A two-electron quantum dot, between two solvable couplings

Two electrons in ℝ² have H = ½(p₁² + p₂² + r₁² + r₂²) + V in oscillator units, with V = 5/r at distance r. In effective atomic units that is ω = 1/25. E is the lowest level with relative angular momentum 3 (a triplet) and an unexcited centre of mass.

Bounds are rounded outwards (lower ones down, upper ones up), and λ's fraction of the way between the solvable couplings is rounded down. Relative errors come from the printed numbers.

Write the state as f(r) times the free r³ exp(−r²/4). On f, H = 5 + K + V, and means ⟨…⟩ have the weight r⁷ exp(−r²/2). Here Krᵏ = k rᵏ − k(k + 6) rᵏ⁻². With V = λ/r and ε = E − 5, f = Σcₖrᵏ needs k(k + 6)cₖ = λcₖ₋₁ + (k − 2 − ε)cₖ₋₂, with c₀ = 1.

To end at degree 1 the series needs ε = 1, and then c₁ = (1/7)λ and c₂ = −1/16 + (1/112)λ². The largest zero of c₂, λ² = 7, λ ≈ 2.645751, gives the nodeless ground state f ≈ 1 + 0.3780r.

To end at degree 2 the series needs ε = 2, and then c₁ = (1/7)λ, c₂ = −1/8 + (1/112)λ² and c₃ = −(5/504)λ + (1/3024)λ³. The largest zero of c₃, λ² = 30, λ ≈ 5.477226, gives likewise f ≈ 1 + 0.7825r + 0.1429r².

ε(λ) is concave, being a minimum of linear functions, and λ = 5 lies at least 0.83145 of the way from 2.645751 to 5.477226, so ε ≥ 1 + 0.83145 ≥ 1.8314. The two exact states, used as trial states, give the tangents 1 + 2.354249 × 0.365155 ≤ 1.85967 and 2 − 0.477226 × 0.341971 ≤ 1.83681, whose slopes are their means of 1/r. The chord can be rescaled. Give the first problem 0.18 of the relative kinetic energy and 0.132 of the trap, and the second the rest. They use 2.645751(0.18³ × 0.132)^¼ + 5.477226(0.82³ × 0.868)^¼ ≈ 4.9964 of λ, so ε ≥ 5√(0.18 × 0.132) + 6√(0.82 × 0.868) − 4 ≥ 1.8326.

At λ = 5 itself, take ε = 1.782, the best from a scan, and stop at degree 2, working with exact coefficients and rounding only for display:
f ≈ 1 + (5/7)r + 0.11184r²
(K + V − 1.782)f ≈ 0.0006250r + 0.02438r².
Both are positive, so Barta gives ε ≥ 1.782.

⟨Krᵏ⟩ = 0 and ⟨r⟩ = μ = (35/16)√(π/2) ≈ 2.741625 give ⟨r²⟩ = 8, ⟨r³⟩ = 9μ and ⟨r⁴⟩ = 80. So Barta's unrounded f has ⟨f²⟩ ≈ 15.731, mean 1.782 + 0.0540288 and variance 0.0001519. The series ends at degree 3 with one change of sign at λ ≈ 2.804, where the second level is therefore at least 3, and it rises with λ, so Temple subtracts 0.0001519/(3 − 1.8360288).

Against the estimate ε ≈ 1.83595110 from 14 powers:
method | ε | relative error
chord | ≥ 1.8314 | 0.25%
rescaled chord | ≥ 1.8326 | 0.18%
series of degree 2 | ≥ 1.782 | 2.9%
Temple | ≥ 1.835898 | 0.0029%
better tangent | ≤ 1.83681 | 0.047%
mean of Barta's f | ≤ 1.836029 | 0.0042%
Hence 6.835898 ≤ E ≤ 6.836029.